Barta bounds for the 4fσ level of CH⁶⁺ at R = 5

An electron in ℝ³ has H = −½Δ − 6/r_A − 1/r_B in atomic units, with A and B fixed 5 apart. With ξ = (r_A+r_B)/5 and η = (r_B−r_A)/5, 4fσ is f(ξ)g(η), where f has no node and g has 3 nodes. We enclose its energy E without any integral.

Bounds are rounded outwards (lower ones down, upper ones up). Gaps come from the printed bounds.

For E = −(2/25)p², 2r_Ar_B(H−E) acts on fg as the sum of
X = −(ξ²−1)∂² − 2ξ∂ + p²(ξ²−1) − 35ξ and Y = −(1−η²)∂² + 2η∂ + p²(1−η²) − 25η.
X's lowest eigenvalue α and Y's fourth β grow with p and cancel at 4fσ, so α + β ≥ 0 at some p proves E ≥ −(2/25)p². Barta's inequality, applied between the nodes, keeps them within the ranges of Xf/f and Yg/g for trial functions with the right numbers of nodes. These ratios have poles unless Xf and Yg vanish at the nodes.

From below, take p = 6, t = (ξ−1)/(ξ+1) in [0,1), and f = (ξ+1)^(1.917) e^(−6ξ). Then Xf/f has the term (12×2.917 − 35)ξ ≥ 0.004, and the rest is −24.921 − 3.675t, which runs from −24.921 at t = 0 to −28.596 at 1. Adding the ξ term's 0.004, α ≥ −28.60.
Put g = (η−0.082)(η−0.728)(η−0.951)exp(∫v dη) with v = ℓ + (η−0.082)(η−0.728)(η−0.951)(−1.719), where ℓ ≈ 2.331 + 5.817η − 3.925η² has the least degree that makes Yg vanish at 0.082, 0.728 and 0.951. Then Yg/g = 36 − 25η − 36η² − (1−η²)(10.287 + 19.525η + 9.756η² − 16.233η³ − 14.287η⁴ + 3.087η⁵ + 2.955η⁶) + 2η(2.428 + 4.390η − 0.898η² − 1.719η³) − (−8.965 − 34.601η − 28.538η² + 11.442η³ + 10.314η⁴), the last bracket coming from differentiating the factor (η−0.082)(η−0.728)(η−0.951). That is
34.679 − 5.068η + 1.849η² + 22.520η³ + 10.291η⁴ − 19.320η⁵ − 17.242η⁶ + 3.087η⁷ + 2.955η⁸,
whose turning and end values are 31.313 at η = −1, 35.950 at −0.39, 33.896 at 0.24, 37.847 at 0.80 and 33.751 at 1. So β ≥ 31.31, α + β ≥ 2.71, and E ≥ −(2/25)(6)² ≥ −2.88. Here and below, coefficients are shown rounded, but each step and value uses the exact ones.

From above, take p = 4.5, and f = (ξ+1)^(2.8888) e^(−4.5ξ). Then Xf/f has the term (9×3.8888 − 35)ξ ≤ −0.0008, and the rest is −28.888 − 8.345t, which runs from −28.888 at t = 0 to −37.233 at 1. Adding the ξ term's −0.0008, α ≤ −28.88.
Put g = (η−0.116)(η−0.696)(η−0.9454)exp(∫v dη) with v = ℓ + (η−0.116)(η−0.696)(η−0.9454)(−0.0226), where ℓ ≈ 2.851 + 1.811η − 0.982η² has the least degree that makes Yg vanish at 0.116, 0.696 and 0.9454. Then Yg/g = 20.25 − 25η − 20.25η² − (1−η²)(9.927 + 8.337η − 2.231η² − 3.505η³ + 0.806η⁴ + 0.043η⁵ + 0.0005η⁶) + 2η(2.852 + 1.792η − 0.942η² − 0.023η³) − (−17.359 − 26.467η − 7.512η² + 5.731η³ + 0.136η⁴)
= 27.681 − 1.165η + 3.004η² + 4.226η³ − 3.218η⁴ − 3.547η⁵ + 0.806η⁶ + 0.043η⁷ + 0.0005η⁸,
whose turning and end values are 28.717 at η = −1, 28.419 at −0.79, 28.445 at −0.62, 27.586 at 0.15, 28.580 at 0.78 and 27.830 at 1. So β ≤ 28.72, α + β ≤ −0.16, and E ≤ −(2/25)(4.5)² ≤ −1.62.

At p = 6, β's floor 31.31 becomes 32.12 with the node 0.082 at 0.032, 27.79 with the node 0.082 at 0.132, −48.52 with the node 0.728 at 0.678, −506.61 with the node 0.728 at 0.778, −2445.82 with the node 0.951 at 0.901 and 20.16 without the coefficient −1.719. A floor can rise here because the certificate's numbers were rounded. Without (ξ+1)^(1.917), Xf/f would fall like −23ξ and give no bound.

Tuning p, the nodes and the polynomials in the two exponents, of the listed degrees in t and η, gives these bounds on E. It starts from a fit to the finite-difference results below. The slack is how far the floors lie under α and β at the true p.
degrees | lower | upper | gap/(−E) | slack under α, β | time
0, 3 | −2.37 | −1.65 | 42% | 7, 0.2 | 0.1 s
0, 4 | −2.34 | −1.65 | 40% | 7, 0.2 | 0.2 s
1, 5 | −1.734 | −1.712 | 1.3% | 0.009, 0.04 | 0.2 s
1, 6 | −1.731 | −1.715 | 0.93% | 0.009, 0.01 | 0.2 s
2, 7 | −1.7293 | −1.7271 | 0.13% | 0.002, 0.009 | 0.2 s
3, 9 | −1.72814 | −1.72794 | 0.012% | 1×10⁻⁵, 0.0008 | 0.2 s
4, 11 | −1.728062 | −1.728047 | 0.00087% | 2×10⁻⁶, 7×10⁻⁵ | 0.4 s

Finite differences, uncertified, give E ≈ −1.72805 and α = −β ≈ −28.97, with g vanishing at η ≈ 0.122, 0.699 and 0.946.